Four electrons in a row of four wells, in one dimension

Four electrons (ħ = m = 1) move in the continuum on the whole line, in the potential v(x) = −6 exp(−(x + 4.5)²) − 7 exp(−(x + 1.5)²) − 6 exp(−(x − 1.5)²) − 6.5 exp(−(x − 4.5)²). They have the softened Coulomb repulsion w(r) = 2/√(r² + 0.25). E is the lowest singlet, and E′ the lowest triplet.

Bounds, including those on v and orbital energies, are rounded outwards (lower ones down, upper ones up). Gaps come from the printed numbers.

Cutting the line at ±8 with Neumann conditions can only lower E, and v ≥ −0.001 outside. With one, two, three or four electrons out there, their repulsion dropped and the rest bounded as below, the energy is at least −13.455 − 0.001 = −13.456, −9.891 − 2 × 0.001 = −9.893, −5.333 − 3 × 0.001 = −5.336 or −4 × 0.001 = −0.004. So a lower bound for |x| < 8 holds on the whole line, up to −13.456.

Inside the cuts, orbitals 1 to 8 have energies of at least −5.333, −4.895, −4.476, −4.467, −2.533, −2.215, −1.891, −1.768. Dropping w gives E ≥ −2 × 5.333 − 2 × 4.895 = −20.456.

A preliminary trial state gives E ≤ −16.22. Bazley's inequality w ≥ P[P(w + c)⁻¹P]⁻¹P − c holds for any projection P and shift c > 0. If P keeps the orbital products with energy under the cutoff −16.22 + 6c, all others stay at or above −16.22, and a finite matrix gives the bound. Projected singly, the pairs in the orbitals (1,1,2,2), even or odd under exchange, would trade means for harmonic means:
pair | number | ⟨w⟩ | 1/⟨1/(w + 0.2)⟩ − 0.2
(1,1) even | 1 | 3.014 | 2.766
(1,2) odd | 3 | 0.336 − 1×10⁻⁶ ≈ 0.336 | 0.334
(1,2) even | 1 | 0.336 + 1×10⁻⁶ ≈ 0.336 | 0.334
(2,2) even | 1 | 2.993 | 2.734
First order is about −20.456 + 3.014 + 3 × 0.336 + 0.336 + 2.993 ≈ −13.105. The cutoff −15.02 keeps 127 singlets and gives −16.232. The best trial state's main configurations in the first eight orbitals have these uncertified weights.
orbitals | energy | in that matrix's lowest state | in the best trial state
(1,2,3,4) | −5.333 − 4.895 − 4.476 − 4.467 = −19.171 | 0.9867 | 0.9867
(1,2,2,4) | −5.333 − 2 × 4.895 − 4.467 = −19.590 | 0.0037 | 0.0034
(1,3,4,6) | −5.333 − 4.476 − 4.467 − 2.215 = −16.491 | 0.0021 | 0.0022
(1,2,3,7) | −5.333 − 4.895 − 4.476 − 1.891 = −16.595 | 0.0017 | 0.0017
(1,3,3,4) | −5.333 − 2 × 4.476 − 4.467 = −18.752 | 0.0013 | 0.0014
(1,1,2,3) | −2 × 5.333 − 4.895 − 4.476 = −20.037 | 0.0009 | 0.0008
(1,2,3,8) | −5.333 − 4.895 − 4.476 − 1.768 = −16.472 | 0.0008 | 0.0008
all others | – | 0.0028 | 0.0030

Rayleigh–Ritz with walls at ±8 gives upper bounds, and gaps are relative to w's effect, 4.23.
c | cutoff | Neumann states | lower | upper | gap | time
0.2 | −15.02 | 127 | −16.2320 | −16.2269 | 0.12% | 0.19 s
0.5 | −13.22 | 341 | −16.22879 | −16.22829 | 0.012% | 0.47 s
1 | −10.22 | 1048 | −16.228450 | −16.228415 | 0.00083% | 1.8 s
So −16.228450 ≤ E ≤ −16.228415. Removing electrons in turn (the least spin is lowest, by Lieb–Mattis) leaves three electrons in [−13.45429, −13.45426], costing 2.774125 to 2.774190, then two electrons in [−9.89077, −9.89076], costing 3.56349 to 3.56353, then one electron in [−5.33224, −5.33223], costing 4.55852 to 4.55854.

The same method encloses the other states.
state | bound without w (inside the cuts) | main orbitals and weight | lower | upper | minus E
lowest triplet | −20.037 | (1,2,3,4), 99% | −16.228298 | −16.228261 | [0.000117, 0.000189]
lowest quintet | −19.171 | (1,2,3,4), 99% | −16.227792 | −16.227781 | [0.000623, 0.000669]
The ratio of the quintet's excitation energy to the triplet's lies in [3.2, 5.8].

Other repulsions give:
w | E | E′ − E (≥ 0 by Lieb–Mattis)
0.2/√(r² + 0.25) | [−19.7232, −19.7194] | [0.2198, 0.2256]
0.5/√(r² + 0.25) | [−18.7185, −18.7106] | [0, 0.0079]
1/√(r² + 0.25) | [−17.69634, −17.69622] | [0.00011, 0.00059]
3/√(r² + 0.25) | [−14.77018, −14.76992] | [0, 0.00049]